Sharing the kinetic energy among the terms of the potential −0.5/r^(3/2) + 0.25r⁴ + r⁶

In the continuum in three dimensions, H = −∇² + V(r) (ħ = 1, mass ½), with V(r) = −0.5/r^(3/2) + 0.25r⁴ + r⁶. Bound the lowest level E for ℓ = 0, ℓ = 1 and ℓ = 3 by splitting H into three one-term problems. Errors, in brackets, are relative to the kinetic energy.

Bounds are rounded outwards (lower ones down, upper ones up), and the scaled levels ε are rounded down. Errors come from the printed numbers.

Give each term a share x of T = −∇². The lowest level of a sum is at least the sum of the lowest levels, which by scaling are 0.0625ε/x³ for −0.5/r^(3/2), 0.25^(1/3) x^(2/3) ε for 0.25r⁴ and x^(3/4) ε for r⁶. Each ε is the level for coefficients of unit size. It depends on λ, where the centrifugal term is (λ² − ¼)/r². Validated node counts bound ε from below. The best shares make ⟨T⟩ equal in the pieces' own ground states. Next, λ²/r² can have its own shares y, so that a piece's kinetic part is proportional to x(−d²/dr² − 1/(4r²)) + yλ²/r², and its own λ is λ√(y/x). The best y make the pieces agree on ⟨1/r²⟩ too. Moments are uncertified, as is a piece's slack, which is its energy in the true state minus its lowest level. Errors are measured from the middle of the true level's interval.

For ℓ = 0, λ = 0.5, and the true level has 3.2707 < E < 3.2708, ⟨T⟩ ≈ 3.72 and ⟨1/r²⟩ ≈ 5.36. With ε = −0.29863, 3.79967 and 4.33859, equal shares give −0.504 + 1.151 + 1.903, or E ≥ 2.55 (19%), and ⟨T⟩ ≈ 4.54, 2.30 and 4.28. Shares 0.35, 0.0776 and 0.5724 give −0.435 + 0.435 + 2.855, or E ≥ 2.85 (11%), with ⟨T⟩ ≈ 3.73, 3.74 and 3.74, and ⟨1/r²⟩ ≈ 9.00, 4.52 and 4.25. With both kinds of share:
term | x | y | own λ | ε | level | ⟨1/r²⟩ | share of slack
−0.5/r^(3/2) | 0.11 | 0.6186 | 1.1857 | −0.00816267 | −0.3833 | 5.78 | 81%
0.25r⁴ | 0.098 | 0.0484 | 0.35138 | 3.35153 | 0.4488 | 5.78 | 2%
r⁶ | 0.792 | 0.333 | 0.32421 | 3.70289 | 3.1087 | 5.78 | 17%
This sums to E ≥ 3.174 (2.6%), so y removes 77% of the error. The radial function exp(−½(r/b)²) has ⟨H⟩ ≈ 1.5/b² − 0.691367/b^(3/2) + 0.9375b⁴ + 13.125b⁶. At b = 0.63 that is 3.7793 − 1.3826 + 0.1477 + 0.8206, so E ≤ 3.365 (2.5%). The radial function exp(−½(r/b)^2.2) has ⟨H⟩ ≈ 1.75163/b² − 0.746076/b^(3/2) + 0.668784b⁴ + 7.5671b⁶. At b = 0.688 that is 3.7005 − 1.3074 + 0.1498 + 0.8025, so E ≤ 3.346 (2.0%).

For ℓ = 1, λ = 1.5, and the true level has 8.12100 < E < 8.12101, ⟨T⟩ ≈ 6.65 and ⟨1/r²⟩ ≈ 1.63. With ε = −0.00265371, 7.10844 and 8.46549, equal shares give −0.004 + 2.153 + 3.714, or E ≥ 5.86 (34%), and ⟨T⟩ ≈ 0.0403, 4.31 and 8.36. Shares 0.0929, 0.0894 and 0.8177 give −0.207 + 0.895 + 7.279, or E ≥ 7.96 (2.4%), with ⟨T⟩ ≈ 6.68, 6.68 and 6.68, and ⟨1/r²⟩ ≈ 2.42, 1.66 and 1.59. With both kinds of share:
term | x | y | own λ | ε | level | ⟨1/r²⟩
−0.5/r^(3/2) | 0.011 | 0.131 | 5.1764 | −0.00000369656 | −0.17358 | 1.66
0.25r⁴ | 0.088 | 0.0922 | 1.5354 | 7.23387 | 0.90158 | 1.64
r⁶ | 0.901 | 0.7768 | 1.3928 | 7.98432 | 7.38383 | 1.64
This sums to E ≥ 8.1118 (0.14%), so y removes 94% of the error. The radial function r exp(−½(r/b)^2.6) has ⟨H⟩ ≈ 4.03501/b² − 0.459618/b^(3/2) + 0.821255b⁴ + 8.32792b⁶. At b = 0.778 that is 6.6663 − 0.6698 + 0.3009 + 1.8468, so E ≤ 8.145 (0.36%).

For ℓ = 3, λ = 3.5, and the true level has 19.06953 < E < 19.06954, ⟨T⟩ ≈ 14.6 and ⟨1/r²⟩ ≈ 0.865. With ε = −0.000032362, 14.9234 and 18.9027, equal shares give −0.00005 + 4.52 + 8.29, or E ≥ 12.8 (43%), and ⟨T⟩ ≈ 0.000491, 9.04 and 18.7. Shares 0.0254, 0.0795 and 0.8951 give −0.1234 + 1.7382 + 17.3951, or E ≥ 19.009 (0.41%), with ⟨T⟩ ≈ 14.6, 14.6 and 14.6, and ⟨1/r²⟩ ≈ 1.08, 0.887 and 0.860. With both kinds of share:
term | x | y | own λ | ε | level | ⟨1/r²⟩
−0.5/r^(3/2) | 0.0022 | 0.0303 | 12.989 | −0.0000000187006 | −0.10977 | 0.864
0.25r⁴ | 0.07 | 0.0837 | 3.8272 | 16.3251 | 1.74677 | 0.865
r⁶ | 0.9278 | 0.886 | 3.4202 | 18.4377 | 17.43001 | 0.865
This sums to E ≥ 19.0670 (0.017%), so y removes 96% of the error. The radial function r³ exp(−½(r/b)^2.7) has ⟨H⟩ ≈ 8.68689/b² − 0.296175/b^(3/2) + 1.64035b⁴ + 20.6113b⁶. At b = 0.772 that is 14.5757 − 0.4366 + 0.5826 + 4.3632, so E ≤ 19.085 (0.11%).